O(4) quantum rotors on the star lattice

Each site of the infinite star lattice (the 3.12.12 tiling, whose triangles are joined by link bonds) has a unit vector n with 4 components, whose squared angular momentum L² has levels l(l + 2). A site has 2 triangle bonds and 1 link bond.
H = ½ Σ L_i² − 16 Σ_triangle n_i·n_j − 4 Σ_link n_i·n_j.
Bound the ground-state energy per site, e.

Bounds are rounded outwards (lower ones down, upper ones up). Gaps come from the printed bounds.

Write the coupling as −18n·γn, where the matrix γ has 4/9 on triangle bonds and 1/9 on link bonds. Then −1 ≤ γ ≤ 1, and dropping L² gives e ≥ −18. Next give each bond the share |γ_ij| of its ends' kinetic energy. Its ground state is rotation invariant, and there it is |γ_ij| times the pendulum L² − 36 cos θ, with cos θ = n_i·n_j, which is tridiagonal on the zonal harmonics C_l, since cos θ C_l = ((l + 2)C_(l+1) + l C_(l−1))/(2l + 2). Its off-diagonal entries are negative, so putting any positive numbers in place of the C_l bounds it by the least ratio of a row's value to its C_l. Successive ratios C_l/C_(l−1) = 0.681, 0.534, 0.422, 0.339, 0.281, 0.297, 1, 1, … give at least −24.64. The shares add up to ½ per site, so e ≥ −12.320.

Completing a square gives L_i² ≥ div F_i − F_i² for any tangent field F_i. For a matrix B = b(γ), let F_i be the part of (Bn)_i tangent to the sphere, and s = n_i·(Bn)_i. Then L_i² ≥ 3(B_ii − s) + s² − (Bn)_i², and s² − 3s ≥ −9/4. What is left of H is a quadratic form in unit vectors, which its extreme eigenvalue bounds, so
e ≥ (3/2) tr b − 9/8 − ½ max(b² + 36γ),
with the trace taken per site and the maximum over −1 ≤ γ ≤ 1. Closed walks, with steps u = 4/9 and v = 1/9, give tr γ² = 2u² + v² = 11/27, tr γ³ = 2u³ = 128/729, tr γ⁴ = 6u⁴ + 8u²v² + v⁴ = 185/729, tr γ⁵ = 10u⁵ + 10u³v² ≈ 0.184 and tr γ⁶ = 22u⁶ + 48u⁴v² + 18u²v⁴ + v⁶ ≈ 0.193, while tr γ = 0.
b = 4.66 − 3.86γ has tr b = 4.66 and b² + 36γ = 21.7156 + 0.0248γ + 14.8996γ² ≤ 36.64, so e ≥ −12.455.
b = 5.85 − 3.79γ − 1.56γ² has tr b ≈ 5.21444 and b² + 36γ = 34.2225 − 8.343γ − 3.8879γ² + 11.8248γ³ + 2.4336γ⁴ ≤ 36.25, so e ≥ −11.429.
b = 5.97 − 3.34γ − 1.49γ² − 0.67γ³ has tr b ≈ 5.24532 and b² + 36γ = 35.6409 − 3.8796γ − 6.635γ² + 1.9534γ³ + 6.6957γ⁴ + 1.9966γ⁵ + 0.4489γ⁶ ≤ 36.221, so e ≥ −11.368.
The spherical model's b = √(36 − 36γ) has tr b ≥ 5.4185 by Gauss quadrature, so e ≥ −10.998, which is the spin-wave energy less 9/8.

From above, independent rotors with |ψ|² = exp(κ cos θ) have ⟨cos θ⟩ = m(κ) = I₂(κ)/I₁(κ) and energy (3/8)κm − 18m². At κ = 11, m = 0.86706 and e ≤ −9.955. If |ψ|² is the distribution of the directions of correlated Gaussian vectors, the bound is only −9.222.

The table collects the lower bounds, by the degree of b. Gaps to −9.955 are relative to the best trial state's zero-point energy, −9.955 + 18 = 8.045.
method | e ≥ | gap | seconds
single bonds | −12.320 | 29% | –
degree 1 | −12.455 | 31% | 0.005
degree 2 | −11.429 | 18% | 0.007
degree 3 | −11.368 | 18% | 0.01
degree 5 | −11.110 | 14% | 0.03
degree 8 | −11.039 | 13% | 0.1
square root | −10.998 | 13% | 0.09
So −10.998 ≤ e ≤ −9.955. Second-order perturbation theory gives −(256 + 1/2 × 16)/12 ≈ −22.000, below the proved floor. Spin waves give −18 + 3/2 × 5.419 ≈ −9.87, above a trial state.

With N components, the coupling scaled as N(N − 1), and the better lower bound's gap relative to the size of the upper bound:
N | factor | e ≥ (bonds) | e ≥ (square root) | e ≤ | state | gap
2 | 1/6 | −2.168 | −2.019 | −1.835 | product | 10%
3 | 1/2 | −6.26 | −5.67 | −5.14 | product | 10%
5 | 5/3 | −20.31 | −18.01 | −16.28 | product | 11%
9 | 6 | −71.89 | −62.91 | −58.48 | Gaussian | 7.6%
16 | 20 | −237.50 | −206.39 | −198.31 | Gaussian | 4.1%
32 | 248/3 | −975.95 | −844.50 | −828.03 | Gaussian | 2.0%